Certified bond orders and spin correlations of the cyclononatetraenyl radical in the Hubbard model

The molecule is C₉H₉, with the SMILES [CH]1C=CC=CC=CC=C1. Its nine carbons, numbered in that order, have one π orbital each, and the nine bonds are 1–2–…–9 and 1–9. The Hamiltonian is H = −t Σ hᵢⱼ + U Σ nᵢ↑nᵢ↓, where hᵢⱼ = Σσ (c†ᵢσ cⱼσ + h.c.) hops along a bond. Here t = 1 and U = 3, so energies are in units of t.

Consider the lowest state of this finite lattice model with nine π electrons and total spin S = Sᶻ = 1/2, or the equal mixture if there are several. We bound its expectation values of four local operators X, such as h₁₂, n₁↑n₁↓ and S₁·S₂. A bond's order is ⟨hᵢⱼ⟩/2.

Bounds are rounded outwards (lower ones down, upper ones up). Ratios and percentages come from the printed numbers.

The Hückel levels are −2, −1.532 (twice), −0.347 (twice), 1 (twice) and 1.879 (twice), so nine free electrons leave an open shell, with three in the two orbitals at −0.347. A Lanczos vector of spin 1/2 over 15,876 determinants shows that the lowest doublet has ⟨H⟩ ≤ −6.0377, against −4.9735 for the best determinant found, a correlation energy of 1.0642. So that doublet's ⟨X⟩ lies between the least and greatest values over all moments that obey its ceiling on ⟨H⟩, make ⟨A†B⟩ a positive semidefinite matrix, and have ⟨A†Z⟩ = 0 for Z = Σnᵢ − 9 and the total Sᶻ − 1/2 and S⁺. They are also invariant under the 18 permutations of the atoms that preserve H. A and B run over 1, cᵢσ, nᵢ, nᵢ↑nᵢ↓, cᵢ↑cᵢ↓ and the spins Sᵢ and the families below, together with adjoints, spin-rotated images and i ↔ j.

level | added | moments | ⟨H⟩ ≥ | room under the ceiling | room/correlation energy | seconds for all X
1 | nᵢ↓cᵢ↑ on the 9 atoms | 59 | −6.8359 | 0.7982 | 75% | 0.7
2 | Sᶻᵢcⱼ↑ + S⁻ᵢcⱼ↓ on the 9 bonds; Sᶻᵢcₖ↑ + S⁻ᵢcₖ↓ on the 9 pairs i, k two bonds apart | 197 | −6.3874 | 0.3497 | 33% | 2.6
3 | nᵢcⱼ↑ on the 9 bonds; c†ⱼ↓cᵢ↑cᵢ↓ on the 9 bonds; c†c and cc on all 36 pairs (the D, Q and G conditions) | 663 | −6.2349 | 0.1972 | 19% | 27
4 | stationarity conditions, ⟨[H, A†B]⟩ = 0, true of any eigenstate, for A and B of the form cᵢ↑ or nᵢ↓cᵢ↑ | 663 | −6.2271 | 0.1894 | 18% | 30

Each end of each interval on ⟨X⟩ has its own verified certificate.

X | level 1 | level 2 | level 3 | level 4 | symmetry-averaged trial state
h₁₂ | [0.83, 1.23] | [0.90, 1.20] | [0.932, 1.160] | [1.000, 1.120] | 1.063
n₁↑n₁↓ | [0.053, 0.185] | [0.078, 0.174] | [0.087, 0.163] | [0.109, 0.150] | 0.131
S₁·S₂ | [−0.58, 0.48] | [−0.370, −0.172] | [−0.347, −0.220] | [−0.318, −0.226] | −0.266
S₁·S₃ | [−0.58, 0.48] | [−0.08, 0.17] | [−0.015, 0.131] | [−0.013, 0.122] | 0.065

No level proves that the spins on atoms 1 and 3 are ferromagnetically correlated, as in the trial state. Stationarity narrows the intervals by 8% for S₁·S₃ up to 47% for h₁₂.

A worse trial state raises the ceiling. At level 3 the interval for h₁₂ then grows like this:

ceiling raised by | room | interval | width/√room
0 | 0.1972 | [0.932, 1.160] | 0.51
0.2 | 0.3972 | [0.868, 1.190] | 0.51
0.6 | 0.7972 | [0.771, 1.221] | 0.50
3 | 3.1972 | [0.373, 1.242] | 0.49

From the first row to the third, the width goes as the room to the power 0.49, near the ½ expected if the least energy at fixed ⟨X⟩ is quadratic in ⟨X⟩.